Lower bounds from smaller clusters, for an exciton on a neutral donor with hole mass 1 and electron masses 2 and 1.5 in a plane

Four point charges move in a continuous plane, with H = Σ pᵢ²/2mᵢ + Σᵢ<ⱼ qᵢqⱼ/rᵢⱼ and ħ = 1. Particles 1 to 4 have charges +1, −1, −1, +1 and masses ∞, 2, 1.5, 1. E is the bottom of the spectrum. Labels such as 12 name groups of particles. Bound E by splitting H.

Bounds are rounded outwards (lower ones down, upper ones up). Gaps, and percentages of them, come from the printed numbers.

If H is split into pieces, E is at least the sum of their ground energies. An attraction −g/r with kinetic energy νk²/2, where the momentum k is conjugate to the separation, has the ground energy −2g²/ν. An isolated pair has ν = 1/mᵢ + 1/mⱼ:
attracting pairs | g | ν | energy alone
12 | 1 | 0.5 | −4
13 | 1 | 2/3 | −3
24 | 1 | 1.5 | −4/3
34 | 1 | 5/3 | −1.2

Drop the repulsions (14, 23) and divide each particle's kinetic energy equally among its attractions. Rounded down, the pairs get ν₁₂ = 0.25; ν₁₃ = 1/3; ν₂₄ = 0.75; ν₃₄ = 5/6, so E ≥ −2[1/0.25 + 1/(1/3) + 1/0.75 + 1/(5/6)] ≥ −19.067. Better, particle 2 gives all to 12; 3 gives 0.83 to 13 and 0.17 to 34; 4 gives 0.56 to 24 and 0.44 to 34. Then ν₁₂ = 0.5; ν₁₃ = ν₃₄ = 0.5533; ν₂₄ = 0.56, and E ≥ −2[1/0.5 + 2 × 1/0.5533 + 1/0.56] ≥ −14.801.

Any combination Σcₙpₙ with cⱼ − cᵢ = 1 (and c₁ = 0) is conjugate to the separation of i and j. A semidefinite program picks
k₁₂ = p₂ + 0.038p₃ + 0.24p₄, ν₁₂ = 0.456
k₁₃ = 0.025p₂ + p₃ + 0.226p₄, ν₁₃ = 0.57
k₂₄ = −0.217p₂ + 0.09p₃ + 0.783p₄, ν₂₄ = 0.854
k₃₄ = 0.053p₂ − 0.315p₃ + 0.685p₄, ν₃₄ = 0.894
To three decimals, Σνk² is 0.499p₂² + 0.666p₃² + 0.998p₄² + 0.001p₃·p₄, and twice the kinetic energy is 0.5p₂² + 0.667p₃² + p₄². Unrounded, the latter minus the former is positive semidefinite. So E ≥ −2[1/0.456 + 1/0.57 + 1/0.854 + 1/0.894] ≥ −12.474.

A triple can also keep part of a repulsion. Each takes a positive part of the kinetic form, which fixes its three ν (rounded here, with their shares of the isolated values; the rest of each is spent in triples that lack that pair). Its energy is at least inf (hφ)/φ for its Hamiltonian h and any φ > 0 (Barta). Here log φ is a polynomial of 255 terms in compactified distances, and Bernstein expansions verify the infimum. With optimized shares:
123: potential −0.64/r₁₂ − 0.76/r₁₃ + 0.85/r₂₃, with ν₁₂ = 0.2995 (60%), ν₁₃ = 0.4181 (63%), ν₂₃ = 0.5778 (50%). Its pair 13 alone would have −2.763, and the triple is above −2.8051.
124: potential −0.36/r₁₂ − 0.8/r₂₄ + 0.64/r₁₄, with ν₁₂ = 0.1964 (39%), ν₂₄ = 0.7871 (52%), ν₁₄ = 0.2765 (28%). Its pair 24 alone would have −1.626, and the triple is above −1.6542.
134: potential −0.24/r₁₃ − 0.7/r₃₄ + 0.36/r₁₄, with ν₁₃ = 0.2169 (33%), ν₃₄ = 0.8924 (54%), ν₁₄ = 0.2638 (26%). Its pair 34 alone would have −1.098, and the triple is above −1.1241.
234: potential −0.2/r₂₄ − 0.3/r₃₄ + 0.15/r₂₃, with ν₂₄ = 0.3405 (23%), ν₃₄ = 0.4520 (27%), ν₂₃ = 0.0251 (2.2%). Its pair 34 alone would have −0.3982, and the triple is above −0.5757, by a smaller φ of 71 terms.
So E ≥ −2.8051 − 1.6542 − 1.1241 − 0.5757 ≥ −6.160.

From above, 200 correlated Gaussians give E ≤ −5.401, in ball arithmetic. Relative to that energy:
pieces | E ≥ | gap | seconds
pairs, equal shares | −19.067 | 253% | –
pairs, tuned shares | −14.801 | 174% | –
pairs, mixed momenta | −12.474 | 131% | 0.05
triples | −6.160 | 14% | 360
Thus −6.160 ≤ E ≤ −5.401, from the row for triples. Triples close 89% of the gap that pairs leave.

The rest is uncertified. The triples' own trial energies add up to −6.020, so up to about 18% of their gap comes from bounding them, and the rest from the splitting. With the repulsions dropped, the best triples would give about −12.0. In the Gaussian state the repulsion is 1.66 (14) and 2.00 (23), or 52% of the pairs' gap of 7.073. Each triple's mean in that state exceeds its bound. The last column is the loss, relative to |E|, of the best splitting without that triple and its copies.
triple | mean | excess, over all copies | loss without it
123 | −2.6172 | 0.1879 | 29%
124 | −1.4408 | 0.2134 | 17%
134 | −0.9500 | 0.1741 | 8.3%
234 | −0.3935 | 0.1822 | 4.8%

The relaxations' optimal ⟨1/r⟩, beside the Gaussian state's:
pairs | coupling | pairs' optimum | triples' optimum | Gaussians
12 | −1 | 8.77 | 6.2 | 7.04
13 | −1 | 7.02 | 3.8 | 3.21
14 | +1 | dropped | 1.5 | 1.66
23 | +1 | dropped | 1.5 | 2.00
24 | −1 | 4.68 | 2.5 | 1.89
34 | −1 | 4.47 | 2.6 | 2.32